Ground-state bootstrap of coupled anharmonic modes

On the whole of ℝ², with ħ = 1, H = ½(p_x² + p_y²) + V and
  V = 0.5x⁴ + 0.5y² + y⁴ + 0.1xy + 0.5xy³.
Bound the ground energy E₀ on both sides.

Bounds, including derived ones, are rounded outwards (lower ones down, upper ones up). Widths, growth factors and percentages come from the printed numbers, and keep two significant digits.

The ground state is invariant under (x, y) → (−x, −y). The partial derivatives of V are
  V_x = 2x³ + 0.5y³ + 0.1y
  V_y = 1.5xy² + 4y³ + 0.1x + y
Stationarity, ⟨[H, O]⟩ = 0, gives
  O = xp_x: ⟨p_x²⟩ = 2⟨x⁴⟩ + 0.5⟨xy³⟩ + 0.1⟨xy⟩
  O = yp_y: ⟨p_y²⟩ = 1.5⟨xy³⟩ + 4⟨y⁴⟩ + 0.1⟨xy⟩ + ⟨y²⟩
  O = xp_y − yp_x: −2⟨x³y⟩ + 1.5⟨x²y²⟩ + 4⟨xy³⟩ − 0.5⟨y⁴⟩ + 0.1⟨x²⟩ + ⟨xy⟩ − 0.1⟨y²⟩ = 0
So E₀ = ⟨ε⟩, with ε = 1.5x⁴ + 1.5xy³ + 3y⁴ + 0.2xy + y².

Every state has ⟨O†O⟩ ≥ 0, and the ground state also has ⟨O†[H, O]⟩ ≥ 0, as O cannot lower its energy. For O = ∂_x + W, with a polynomial W, these are ⟨P⟩ ≥ 0 and ⟨N⟩ ≥ 0, where
  P = xV_x + W² − W_x, N = ½V_xx − 2WV_x + 0.5|∇W|², and likewise in the other variables.

From below:
  O = ∂_x + x + 0.1y: P₁ = 2x⁴ + 0.5xy³ + x² + 0.3xy + 0.01y² − 1
  O = ∂_y + 0.1x + 1.5y: P₂ = 1.5xy³ + 4y⁴ + 0.01x² + 0.4xy + 3.25y² − 1.5
  ε − 0.5P₁ − 0.5P₂ = 0.5x⁴ + 0.5xy³ + y⁴ − 0.505x² − 0.15xy − 0.63y² + 1.25
This equals 0.99 + vᵀGv, where the positive pivots of G's Gaussian elimination show that it is a sum of squares:
  v = (y², xy, x², 1), G = [1, 0.25, −0.05, −0.315; 0.25, 0.1, 0, −0.075; −0.05, 0, 0.5, −0.2525; −0.315, −0.075, −0.2525, 0.26], pivots ≈ 1.0, 0.038, 0.49, 0.013
Hence E₀ ≥ 0.99.

From above:
  O = ∂_x + 2.1x: N₃ = −8.4x⁴ − 2.1xy³ + 3x² − 0.42xy + 2.205
  O = ∂_y + 2.5y: N₄ = −7.5xy³ − 20y⁴ + xy + y² + 3.625
  −ε − 0.24N₃ − 0.22N₄ = 0.516x⁴ + 0.654xy³ + 1.4y⁴ − 0.72x² − 0.3192xy − 1.22y² − 1.3267
This equals −1.9 + vᵀGv:
  v = (y², xy, x², 1), G = [1.4, 0.327, −0.05, −0.61; 0.327, 0.1, 0, −0.1596; −0.05, 0, 0.516, −0.36; −0.61, −0.1596, −0.36, 0.5733], pivots ≈ 1.4, 0.024, 0.51, 0.021
Hence E₀ ≤ 1.9.

Give weight 1 to x and y and weight 2 to each momentum. Both conditions, for all O up to a total weight, and stationarity, for products of two such O, form a semidefinite program in the moments. Its least and greatest ⟨H⟩ bound E₀, and its duals are checked exactly. The width between the bounds is relative to the zero-point energy, E₀ − min V ≈ 1.33.

constraints | free moments | lower | upper | width | seconds
⟨V⟩ with position moments only | 8 | −0.0001 | none | — | 0.02
weight 2, without ⟨O†[H, O]⟩ ≥ 0 | 7 | 1.01 | none | — | 0.02
weight 2 (8 operators) | 7 | 1.01 | 1.86 | 0.64 | 0.05
weight 3 (16 operators) | 15 | 1.3246 | 1.362 | 0.028 | 0.07
weight 4 (30 operators) | 24 | 1.327408 | 1.32797 | 4.2×10⁻⁴ | 0.2
weight 5 (50 operators) | 39 | 1.32742098 | 1.32742171 | 5.5×10⁻⁷ | 0.4
weight 6 (80 operators) | 55 | 1.32742100 | 1.32742102 | 1.5×10⁻⁸ | 2

Trial states give E₀ ≤ 1.3340 (Hartree product) and E₀ ≤ 1.32742101 (44 oscillator states a variable). The bootstrap's upper bound passes the first at weight 4.

With constraints left out at weight 4, each bound's distance from the opposite end of the best interval, [1.32742100, 1.32742101], grows by the factor in brackets:

restriction | lower | upper
no product of two momenta | 1.32731 (×8.5) | 1.32799 (×1.0)
no O above weight 2 mixes variables | 1.3263 (×86) | 1.3327 (×9.6)
⟨O†[H, O]⟩ ≥ 0 only to weight 3, stationarity kept | 1.3246 (×220) | 1.362 (×63)
⟨O†O⟩ only to weight 3 | 1.3246 (×220) | 1.339 (×21)
no O of weight 4 acts on y | 1.3262 (×94) | 1.345 (×32)

The same constraints bound other means. The further columns are uncertified.

mean of | certified at weight 4 | a loose optimum at weight 2, without ⟨O†[H, O]⟩ ≥ 0 | Hartree product state
x² | [0.3645, 0.3657] | 0.51 | 0.36
y² | [0.26064, 0.26105] | 0.34 | 0.26
xy | [−0.02610, −0.02583] | −0.036 | 0 within 10⁻⁴
x⁴ | [0.35961, 0.35985] | 0.26 | 0.35
p_x² | [0.70586, 0.70634] | 0.49 | 0.71

The covariance of x and y is in [−0.02610, −0.02583], so they are anticorrelated. O = x − 0.22y − 0.07x³ + 0.01x²y + 0.01xy² has zero mean, ⟨O[H, O]⟩ ≤ 0.457 and ⟨O²⟩ ≥ 0.341, so E₁ − E₀ ≤ 1.341 (diagonalization gives 1.334). A Gaussian with variances 0.35 and 0.25 gives E₀ ≤ 1.3534, above the best upper bound by 2.0% of the zero-point energy.